Relaxation rate of a birth–death process with cooperatively repressed production

A count n = 0, 1, 2, … rises by one at rate b(n) = 2n + 50/(n² + 16) (division + cooperatively repressed production) and falls by one at rate d(n) = 4n (decay). Bound the generator's gap Δ, with no cut-off on n.

Bounds are rounded outwards (lower ones down, upper ones up). Percentages come from the printed bounds.

For any observable f, the differences f(n+1) − f(n) decay under a tridiagonal matrix whose row n is −d(n), a(n) = b(n) + d(n+1), −b(n+1). Constants drop out, so its lowest level is Δ. A positive trial vector with successive ratios v(n) gives Chen's Barta-type bound Δ ≥ inf κ(n), κ = a(n) − d(n)/v(n−1) − b(n+1)v(n).
With v = 1, κ = (2n⁴ + 4n³ + 66n² + 164n + 594)/[(n² + 2n + 17)(n² + 16)], and runs 2.18, 83/34, 2.5, 2.4375, 2.34, 2.26, …. Its infimum is the limit n → ∞, so Δ ≥ 2.

From π(n+1)/π(n) = b(n)/d(n+1), the equilibrium π runs 0.3607, 0.2818, 0.1740, 0.0943, 0.0471, 0.0225, 0.0105, 0.0049, 0.0023, …, with median 1. Hardy's inequality gives Δ ≥ 1/(4B), where B is the largest product of a tail's probability and the resistance Σ1/(πb) between it and the median. From the unrounded π, the largest on each side are 1/b(0) = 8/25 for n = 0 and 0.184 × 1.60 for n ≥ 3. So Δ ≥ 1/(4 × 0.32) ≥ 0.781.

To force κ ≥ x, take p(n) = b(n+1)v(n) from the pivots p(n) = a(n) − x − b(n)d(n)/p(n−1):
n | b | d | a | p at x = 2.36, rounded down | at 2.37, up
0 | 3.125 | 0 | 7.125 | 4.765 | 4.755
1 | 84/17 | 4 | 220/17 | 6.433 | 6.415
2 | 6.5 | 8 | 18.5 | 8.056 | 8.024
3 | 8 | 12 | 24 | 9.723 | 9.666
4 | 9.5625 | 16 | 29.5625 | 11.46 | 11.37
5 | 460/41 | 20 | 1444/41 | 13.27 | 13.12
6 | 337/26 | 24 | 1065/26 | 15.15 | 14.89
7 | 192/13 | 28 | 608/13 | 17.11 | 16.63
8 | 16.625 | 32 | 52.625 | 19.17 | 18.27
9 | 1796/97 | 36 | 5676/97 | 21.38 | 19.67
10 | 1185/58 | 40 | 3737/58 | 23.84 | 20.52
11 | 3064/137 | 44 | 9640/137 | 26.72 | 20.04
12 | 24.3125 | 48 | 76.3125 | 30.27 | 15.71
13 | 972/37 | 52 | 3044/37 | 34.78 | −7.054
14 | 2993/106 | 56 | 9353/106 | – | –
As p(13) ≥ (6/5)b(14), continue with v = 6/5. Then κ(14 + j) − 2.36 ≥ (20j⁵ + 1383j⁴ + 38794j³ + 549749j² + 3931424j + 11343266)/[75(j² + 28j + 212)(j² + 30j + 241)] ≥ 0, so Δ ≥ 2.36. The pivot −7.054 shows that a finite block has a level at or below 2.37, so Δ ≤ 2.37.

The same two tests, with x optimized:
pivots kept | tail v | Δ ≥ | Δ ≤ | width over the best upper bound | seconds
3 | 51/50 | 2.329 | 3.69 | 58% | 0.1
7 | 51/50 | 2.3607 | 2.54 | 7.6% | 0.1
10 | 51/50 | 2.36404 | 2.402 | 1.6% | 0.09
13 | 51/50 | 2.36427 | 2.3715 | 0.31% | 0.09
16 | 51/50 | 2.36435 | 2.3657 | 0.057% | 0.1
20 | 51/50 | 2.36438 | 2.36450 | 0.0051% | 0.1
23 | 51/50 | 2.36438 | 2.36440 | <0.001% | 0.09

So 2.36438 ≤ Δ ≤ 2.36440, a width of under 0.001% of the upper bound. Hardy reaches 33% of that bound, and v = 1 reaches 85%. The test function n has ⟨b⟩/Var n ≈ 5.39/2.28, about 1.00 times that bound (uncertified).